Is the CCSD density matrix that of any state? Cyclic CH₄B₂ with C–H at 1.6 Å, (4e, 4o)

The model geometry is planar C2v, with these bond lengths in Å: each B–C 1.58; B1–B2 1.51; C–H1, C–H2 1.09; B1–H3, B2–H4 1.19. Angles: H1–C–B1 154°, H3–B1–C 122°. From there C–H1 and C–H2 are set to 1.6 Å, the pieces moving rigidly. H is the Coulomb Hamiltonian of 4 electrons in the 4 natural orbitals of a ¹A₁ CASSCF/cc-pVDZ solution, with 8 inner orbitals (5 a₁, 1 b₁, 2 b₂) kept full. This finite model is defined by its integrals in double precision, and its lower bounds say nothing about the continuum.

Orbitals (C2v labels; main atomic weights):
1 (a₁): σ(C–H); H1/H2 1s 44%, C 2p 38%
2 (b₂): σ(C–H); C 2p 47%, H1/H2 1s 43%
3 (b₂): σ*(C–H); H1/H2 1s 57%, C 2p 37%
4 (a₁): σ*(C–H); H1/H2 1s 55%, C 2p 23%

The determinant Φ with occupations |2200⟩ lies at −89.2889 hartree. E is H's lowest singlet eigenvalue, in millihartree (mEh) from there, and −E will be called the correlation energy. Which positivity conditions do the CCSD moments break, and does that take the CCSD energy below E?

Energy bounds are rounded outwards (lower ones down, upper ones up), and the Hartree–Fock, MP2, CCSD and CCSD(T) energies towards E. The bounds' gaps, and the percentages that follow, come from the printed numbers.

⟨H⟩ is linear in the one- and two-electron density matrices (the moments), so its minimum under conditions that every state obeys is a lower bound, here certified in interval arithmetic. The minimizing moments are called the optimum. With annihilators a, occupations n = a†a and their total N, ⟨B†B⟩ ≥ 0 for any linear combination B of monomials aa (D), a†a† (Q) or a†a (G). For aaa (T1) or a†aa (T2), the three-electron terms cancel in ⟨B†B + BB†⟩ ≥ 0. The moments are spin-invariant, and obey the sum rules ⟨X(N − 4)⟩ = ⟨XS_z⟩ = 0 for X = 1 or a†a.

Full CI (12 ¹A₁ functions) gives a state Ψ with the leading weights |2200⟩ 0.914, |1111⟩ 0.037, |2020⟩ 0.021, |0202⟩ 0.018, |2002⟩ 0.0060, |0220⟩ 0.0032. Ψ proves E ≤ −73.026 and is numerically exact, so a lower bound's gap to that is its own slack. MP2, CCSD (iterated from the CISD amplitudes) and CCSD(T) are floating-point values for the same H, on the restricted Hartree–Fock solution that Φ relaxes to. Its HOMO–LUMO gap is 0.66 hartree. In mEh from Φ, it lies at −0.127, MP2 at −42.820, CCSD at −72.938 and CCSD(T) at −72.965.

The CCSD moments are symmetrized matrix elements between its left (Λ) and right states. They obey the sum rules and give its energy, but since the two states differ, squares need not be positive. Like the optima, they are uncertified. In this selection, n with no arrow counts both spins, and S is an orbital's spin.
rounded mean of | Ψ | CCSD | DQG+T1+T2 | DQG
n₁ | 1.918 | 1.917 | 1.917 | 1.912
n₂ | 1.906 | 1.906 | 1.906 | 1.905
n₃ | 0.089 | 0.089 | 0.089 | 0.095
n₄ | 0.088 | 0.088 | 0.088 | 0.088
a†₃↑a†₃↓a₂↓a₂↑ | −0.143 | −0.144 | −0.144 | −0.155
a†₄↑a†₄↓a₁↓a₁↑ | −0.133 | −0.134 | −0.134 | −0.146
a†₄↑a†₄↓a₂↓a₂↑ | −0.076 | −0.075 | −0.076 | −0.063
S₁·S₂ | −0.027 | −0.029 | −0.028 | −0.027

An eigenvalue is the least value of a condition's mean square over B with coefficients of norm 1. For the CCSD moments:
condition | eigenvalue | its operator B
D | −0.00026 | 0.87 a₃↓a₃↑ − 0.48 a₄↓a₄↑ + 0.10 a₂↓a₂↑ + …
Q | −0.00028 | 0.93 a†₁↑a†₁↓ − 0.36 a†₂↑a†₂↓ + 0.10 a†₄↑a†₄↓
G | −0.00052 | 0.54 a†₁↑a₃↑ + 0.54 a†₁↓a₃↓ − 0.44 a†₂↑a₄↑ − 0.44 a†₂↓a₄↓ + …
T1 | −0.00001 | 0.64 a₃↓a₂↑a₁↑ − 0.51 a₄↑a₁↓a₁↑ − 0.38 a₃↑a₂↑a₁↓ − 0.27 a₃↑a₂↓a₁↑ + 0.24 a₄↑a₂↓a₂↑ + …
T2 | −0.00044 | 0.48 n₃↑a₂↑ + 0.48 n₃↓a₂↑ − 0.31 a†₄↑a₃↑a₁↑ − 0.29 a†₄↓a₃↓a₁↑ + 0.28 n₄↓a₂↑ + …

CCSD violates D, for example on orbitals 2 [σ(C–H)] and 3, 4 [σ*(C–H)]. Take B₁ = a₂↓a₂↑, B₂ = a₃↓a₃↑ and B₃ = a₄↓a₄↑.
rounded mean of | Ψ | CCSD
B₁†B₁ = n₂↑n₂↓ | 0.93453 | 0.93375
B₂†B₂ = n₃↑n₃↓ | 0.02593 | 0.02515
B₃†B₃ = n₄↑n₄↓ | 0.02558 | 0.02457
B₁†B₂ = a†₂↑a†₂↓a₃↓a₃↑ | −0.14348 | −0.14391
B₁†B₃ = a†₂↑a†₂↓a₄↓a₄↑ | −0.07647 | −0.07509
B₂†B₃ = a†₃↑a†₃↓a₄↓a₄↑ | 0.01866 | 0.01936
For B = B₁ + 8B₂ − 3B₃, the last column gives ⟨B†B⟩ = 0.93375 + 64×0.02515 + 9×0.02457 − 16×0.14391 + 6×0.07509 − 48×0.01936 = −0.01682, against 0.09173 in Ψ.

CCSD violates Q, for example on orbitals 1, 2 [σ(C–H)] and 4 [σ*(C–H)]. Take B₁ = a†₄↑a†₄↓, B₂ = a†₂↑a†₂↓ and B₃ = a†₁↑a†₁↓.
rounded mean of | Ψ | CCSD
B₁†B₁ = (1−n₄↑)(1−n₄↓) = 1 − n₄↑ − n₄↓ + n₄↑n₄↓ | 0.93763 | 0.93690
B₂†B₂ = (1−n₂↑)(1−n₂↓) = 1 − n₂↑ − n₂↓ + n₂↑n₂↓ | 0.02870 | 0.02771
B₃†B₃ = (1−n₁↑)(1−n₁↓) = 1 − n₁↑ − n₁↓ + n₁↑n₁↓ | 0.02281 | 0.02201
B₁†B₂ = a₄↓a₄↑a†₂↑a†₂↓ = a†₂↑a†₂↓a₄↓a₄↑ | −0.07647 | −0.07509
B₁†B₃ = a₄↓a₄↑a†₁↑a†₁↓ = a†₁↑a†₁↓a₄↓a₄↑ | −0.13325 | −0.13357
B₂†B₃ = a₂↓a₂↑a†₁↑a†₁↓ = a†₁↑a†₁↓a₂↓a₂↑ | 0.01842 | 0.01915
For B = B₁ − 3B₂ + 9B₃, the last column gives ⟨B†B⟩ = 0.93690 + 9×0.02771 + 81×0.02201 + 6×0.07509 − 18×0.13357 − 54×0.01915 = −0.01872, against 0.10918 in Ψ.

CCSD violates G, for example on orbitals 1, 2 [σ(C–H)] and 3, 4 [σ*(C–H)]. Take B₁ = a†₃↓a₁↓, B₂ = a†₄↓a₂↓ and B₃ = a†₁↑a₃↑.
rounded mean of | Ψ | CCSD
B₁†B₁ = n₁↓(1−n₃↓) = n₁↓ − n₁↓n₃↓ | 0.92839 | 0.92698
B₂†B₂ = n₂↓(1−n₄↓) = n₂↓ − n₂↓n₄↓ | 0.92562 | 0.92442
B₃†B₃ = (1−n₁↑)n₃↑ = n₃↑ − n₁↑n₃↑ | 0.01391 | 0.01267
B₁†B₂ = a†₁↓a₃↓a†₄↓a₂↓ = −a†₁↓a†₄↓a₃↓a₂↓ | −0.01248 | −0.01305
B₁†B₃ = a†₁↓a₃↓a†₁↑a₃↑ = a†₁↑a†₁↓a₃↓a₃↑ | −0.05763 | −0.05747
B₂†B₃ = a†₂↓a₄↓a†₁↑a₃↑ = a†₁↑a†₂↓a₄↓a₃↑ | 0.09317 | 0.09407
For B = B₁ − 2B₂ + 18B₃, the last column gives ⟨B†B⟩ = 0.92698 + 4×0.92442 + 324×0.01267 + 4×0.01305 − 36×0.05747 − 72×0.09407 = −0.06002, against 0.40471 in Ψ.

CCSD violates T1, for example on orbitals 1, 2 [σ(C–H)] and 4 [σ*(C–H)]. Take B₁ = a₄↑a₂↓a₁↑ and B₂ = a₄↓a₂↑a₁↑ (braces are anticommutators).
rounded mean of | Ψ | CCSD
{B₁†, B₁} = n₁↑n₂↓n₄↑ + (1−n₁↑)(1−n₂↓)(1−n₄↑) = 1 − n₁↑ − n₂↓ − n₄↑ + n₁↑n₂↓ + n₁↑n₄↑ + n₂↓n₄↑ | 0.017349 | 0.018503
{B₂†, B₂} = n₁↑n₂↑n₄↓ + (1−n₁↑)(1−n₂↑)(1−n₄↓) | 0.000066 | 0.000024
{B₁†, B₂} = [n₁↑ + (1−n₁↑)]a†₂↓a†₄↑a₄↓a₂↑ = a†₂↓a†₄↑a₄↓a₂↑ | 0.000979 | 0.000739
In the last column the cross term's size exceeds the Cauchy–Schwarz limit √(0.018503×0.000024) = 0.000666. For B = B₁ − 20B₂, ⟨B†B + BB†⟩ = 0.018503 + 400×0.000024 − 40×0.000739 = −0.001457, against 0.004589 in Ψ.

The lower bounds L are:
conditions | L | gap over −E | seconds
DQ | −144.498 | 98% | 0.03
DQG | −75.381 | 3.2% | 0.06
DQG+T1 | −73.228 | 0.28% | 0.07
DQG+T1+T2 | −73.083 | 0.078% | 0.2
Each comes with an identity ⟨H⟩ − L = a sum of squares, which holds for any moments that obey the sum rules. Split by condition, the certificates found give, in mEh:
certificate | moments | D | Q | G | T1 | T2 | rounding | ⟨H⟩ − L
DQ | Ψ | 37.322 | 34.149 | – | – | – | 0.001 | 71.472
DQ | CCSD | 37.308 | 34.252 | – | – | – | 0.000 | 71.560
DQG | Ψ | 0.173 | 0.198 | 1.983 | – | – | 0.001 | 2.355
DQG | CCSD | 0.159 | 0.083 | 2.201 | – | – | 0.000 | 2.443
DQG+T1 | Ψ | 0.072 | 0.024 | 0.094 | 0.011 | – | 0.001 | 0.202
DQG+T1 | CCSD | −0.010 | −0.106 | 0.361 | 0.045 | – | 0.000 | 0.290
DQG+T1+T2 | Ψ | 0.000 | 0.007 | 0.043 | 0.000 | 0.005 | 0.002 | 0.057
DQG+T1+T2 | CCSD | 0.001 | −0.036 | 0.178 | 0.002 | 0.000 | 0.000 | 0.145

CCSD is at least 0.088 mEh above E (about 0.12% of −E), although no state has its moments. CCSD(T) is at least 0.061 mEh above E (about 0.084% of −E). MP2 is at least 30.206 mEh above E (about 41% of −E).